Partition function of an Ising spin glass on a bipyramid over a 9-gon

Spins σ = ±1 on sites a to k have H = −ΣJσσ′ over 27 bonds.
J = 1: ac, ae, af, ai, aj, bj, bk, cd, de, dk, ek, fg, fk, gh, gk, hi, hk, ij, ik
J = −1: ab, ad, ag, ah, bc, ck, ef, jk
Bound ln Z at kT = 2.

Bounds are rounded outwards (lower ones down, upper ones up), and the gaps between them come from the printed numbers.

As a trial state, keep only the tree ac, aj, bc, ck, de, dk, fg, gk, hk, ij. Correlations multiply along it, with t = tanh(1/2) = 0.4621, so the other bonds' J⟨σσ⟩ are: ab via c, t²; ad via ck, t³; ae via ckd, −t⁴; af via ckg, −t⁴; ag via ck, t³; ah via ck, t³; ai via j, t²; bj via ca, −t³; bk via c, t²; cd via k, −t²; ef via dkg, −t⁴; ek via d, t²; fk via g, t²; gh via k, t²; hi via kcaj, −t⁵; ik via jac, −t⁴; jk via ac, t³. Gibbs–Bogoliubov adds (5t² + 3t³ − 4t⁴ − t⁵)/T to 11 ln 2 + 10 ln cosh(1/2), so ln Z ≥ 9.405. Retuning the tree's correlations gives 9.910, with ac moving most, to 0.91.

If a random tree contains each bond with probability ρ, then H is the mean of tree models with couplings J/ρ, and convexity bounds ln Z from above. With the three trees
ah, ai, aj, bj, ck, de, dk, fk, gh, ik
ab, ac, af, ag, cd, ek, gk, hi, hk, jk
ad, ae, ai, bc, bk, dk, ef, fg, gh, ij
equally likely, ln Z ≤ 11 ln 2 + 8 ln cosh(3/2) + 2 ln cosh(3/4) ≤ 14.985. Over all 632,025 spanning trees, ρ is the effective resistance: about 0.34 on ab, ac, ad, ae, af, ag, ah, ai, aj, bk, ck, dk, ek, fk, gk, hk, ik, jk; 112/265 on bc, bj, cd, de, ef, fg, gh, hi, ij. The unrounded values give 14.865.

Any n sites can hold Σρ ≤ n − 1, and within that limit the best ρ evens out |J|/ρ. The densest part is the whole graph, with Σ|J| = 27 for ten tree bonds. So ln Z ≤ 11 ln 2 + 10 ln cosh(27/20) ≤ 14.844, whatever the signs.

Splitting Z by the relative signs of some spins merges them into one, which feels the sum of their fields. Each line bounds one branch's ln Z with its own best ρ, after any constant ΣJσσ′/T among the merged spins.
a = k: field 2e + 2f + 2i; 10 ln 2 + 2 ln cosh(5/4) + ln cosh(1) + 2 ln cosh(3/4) + 4 ln cosh(5/8) ≤ 9.8884
a = −k: field −2b + 2c − 2d − 2g − 2h + 2j; 10 ln 2 + 4 ln cosh(11/8) + 2 ln cosh(5/4) + ln cosh(1) + 2 ln cosh(3/4) ≤ 12.1286
a = k = b: field −c + 2e + 2f + 2i + j; 9 ln 2 + 2 ln cosh(5/4) + 2 ln cosh(1) + 4 ln cosh(3/4) ≤ 9.411
a = k = −b: field c + 2e + 2f + 2i − j; 9 ln 2 + 2 ln cosh(5/4) + 2 ln cosh(1) + 4 ln cosh(3/4) ≤ 9.411
a = −k = b: field c − 2d − 2g − 2h + 3j; −1 + 9 ln 2 + ln cosh(3/2) + 2 ln cosh(5/4) + 3 ln cosh(1) + 2 ln cosh(3/4) ≤ 9.184
a = −k = −b: field 3c − 2d − 2g − 2h + j; 1 + 9 ln 2 + 2 ln cosh(3/2) + 2 ln cosh(5/4) + 4 ln cosh(3/4) ≤ 11.254
The table sums Z over these branches and those of further splits, giving each its own retuned tree for the lower bound. The spins are picked greedily for the upper bound, in an untimed search. Gaps are relative to ln Z − 11 ln 2, which by enumeration is 2.857.
spins merged | ln Z ≥ | ln Z ≤ | gap | time
ak | 10.191 | 12.230 | 71% | 0.09 s
akb | 10.233 | 11.621 | 49% | 0.2 s
akbd | 10.299 | 11.101 | 28% | 0.3 s
akbdf | 10.378 | 10.784 | 14% | 0.4 s
akbdfi | 10.458 | 10.530 | 2.5% | 0.7 s
akbdfig | 10.481 | 10.482 | 0.035% | 0.1 s

Of 18 rings of 3 bonds, 10 are frustrated; of 54 rings of 4 bonds, 30 are frustrated. Enumeration gives the levels −13 (×24), −11 (×12), −9 (×94), −7 (×114), … and ln Z = 10.482. Bethe's choice ρ = 1 gives 10.868, which the bounds already show to be too high. At other temperatures, without branching, ln Z is bounded as follows.
T | tree ≥ | exact | reweighted ≤
8 | 7.71 | 7.83 | 8.19
4 | 8.07 | 8.42 | 9.75
1 | 15.67 | 16.32 | 27.74
1/2 | 28.19 | 29.19 | 54.70